The order of the levels of a potential that changes its power

In the continuum in three dimensions, H = −∇² + V(r) (ħ = 1, mass ½), with V(r) = 4r³/(1 + r). A level's label starts with its number of radial nodes plus one. In what order do the lowest levels come, and how short a proof does each step have?

Bounds are rounded outwards (lower ones down, upper ones up), and each staircase's heights away from the curve that it bounds, sometimes with an extra margin. Gaps between levels come from the printed numbers.

At a fixed energy ε, the reduced radial function obeys w″ = Qw, with Q = ℓ(ℓ + 1)/r² + (V − ε). By Sturm's theorem its zeros count the sector's levels below ε, and raising Q can only remove zeros. So a staircase above Q can prove that one level is below ε, and a staircase below Q that the next is above. The table lists consecutive levels from a validated integration, with the running number of states, not counting spin. It then gives the uncertified kinetic energy, the gap to the next level, between the middles of their intervals and relative to the lower one's kinetic energy, a separating ε, and the fewest steps found for the two staircases, with at most 60 each and round radii.

level | E between | states | ⟨T⟩ | gap | ε | steps
1s | 4.380 and 4.381 | 1 | 2.42 | 133% | 6 | 4 + 3
1p | 7.598 and 7.599 | 4 | 4.16 | 80% | 9 | 9 + 3
1d | 10.924 and 10.925 | 9 | 5.95 | 2.9% | – | none found
2s | 11.096 and 11.097 | 10 | 6.02 | 54% | 13 | 6 + 4
1f | 14.321 and 14.322 | 17 | 7.76 | 2.4% | – | none found
2p | 14.510 and 14.511 | 20 | 7.83 | 42% | 16.8 | 10 + 7
1g | 17.771 and 17.772 | 29 | 9.60 | 2.0% | – | none found
2d | 17.962 and 17.963 | 34 | 9.67 | 1.2% | – | none found
3s | 18.077 and 18.078 | 35 | 9.71 | – | – | –

Three of these pairs of staircases are written out below. On a step of height ±k², let a be k times its length. Then y = w′/w becomes k(y + k tanh a)/(k + y tanh a) for +k², and k(y − k tan a)/(k + y tan a) for −k². w starts at zero, and the last step adds a zero if it's entered with y < −k. A wall is an infinitely high step, which starts w at zero or ends the count. Each row gives the radius where a step ends, its height (proved in interval arithmetic), a, the new y and the zeros so far. The proof itself uses unrounded a and y.

For 1p < 9, Q = 2/r² − 9 + 4r³/(1 + r), and a staircase above Q must give at least one zero:
r | height | a | y | zeros
0.265 | wall | – | ∞ | 0
0.49 | 19.54 | 0.9946 | 5.822 | 0
0.71 | −0.35 | 0.1302 | 2.511 | 0
1.25 | −4.19 | 1.105 | −0.4547 | 0
1.45 | −3.07 | 0.3504 | −1.210 | 0
1.7 | −1.02 | 0.2525 | −2.128 | 0
2 | 2.17 | 0.4419 | −3.791 | 0
2.7 | 12.56 | 2.481 | 5.409 | 1
∞ | wall | – | – | 1

For 1d > 9, Q = 6/r² − 9 + 4r³/(1 + r), and a staircase below Q must give no zeros:
r | height | a | y | zeros
0.7 | 4.05 | 1.409 | 2.268 | 0
1.85 | −1.7 | 1.499 | −0.6303 | 0
∞ | 1.63 | – | k ≈ 1.277 | 0

For 2s < 13, Q = 4r³/(1 + r) − 13, and a staircase above Q must give at least two zeros:
r | height | a | y | zeros
0.76 | −12 | 2.633 | −6.209 | 0
1.45 | −8 | 1.952 | 0.1319 | 1
1.75 | −5.2 | 0.6841 | −1.650 | 1
2.05 | −1.6 | 0.3795 | −4.489 | 1
2.8 | 10.2 | 2.395 | 3.525 | 2
∞ | wall | – | – | 2

For 1f > 13, Q = 12/r² − 13 + 4r³/(1 + r), and a staircase below Q must give no zeros:
r | height | a | y | zeros
0.87 | 4.26 | 1.796 | 2.181 | 0
1.85 | −2.32 | 1.493 | −0.8956 | 0
2.2 | −0.61 | 0.2734 | −1.643 | 0
∞ | 2.78 | – | k ≈ 1.667 | 0

For 2p < 16.8, Q = 2/r² − 16.8 + 4r³/(1 + r), and a staircase above Q must give at least two zeros:
r | height | a | y | zeros
0.18 | wall | – | ∞ | 0
0.33 | 45 | 1.006 | 8.778 | 0
0.48 | 1.7 | 0.1956 | 3.926 | 0
0.66 | −7.8 | 0.5027 | 1.348 | 0
1.35 | −11.5 | 2.340 | 8.233 | 1
1.8 | −7.8 | 1.257 | −0.03636 | 1
2.05 | −5 | 0.5590 | −1.450 | 1
2.35 | −0.9 | 0.2846 | −3.125 | 1
2.85 | 7.5 | 1.369 | 307.4 | 2
∞ | wall | – | – | 2

For 1g > 16.8, Q = 20/r² − 16.8 + 4r³/(1 + r), and a staircase below Q must give no zeros:
r | height | a | y | zeros
0.88 | 10.47 | 2.847 | 3.258 | 0
1.1 | 2.26 | 0.3307 | 2.209 | 0
1.3 | −1.15 | 0.2145 | 1.364 | 0
2 | −2.69 | 1.148 | −0.8013 | 0
2.25 | −1.14 | 0.2669 | −1.375 | 0
2.6 | 1.16 | 0.3770 | −1.829 | 0
∞ | 5.68 | – | k ≈ 2.383 | 0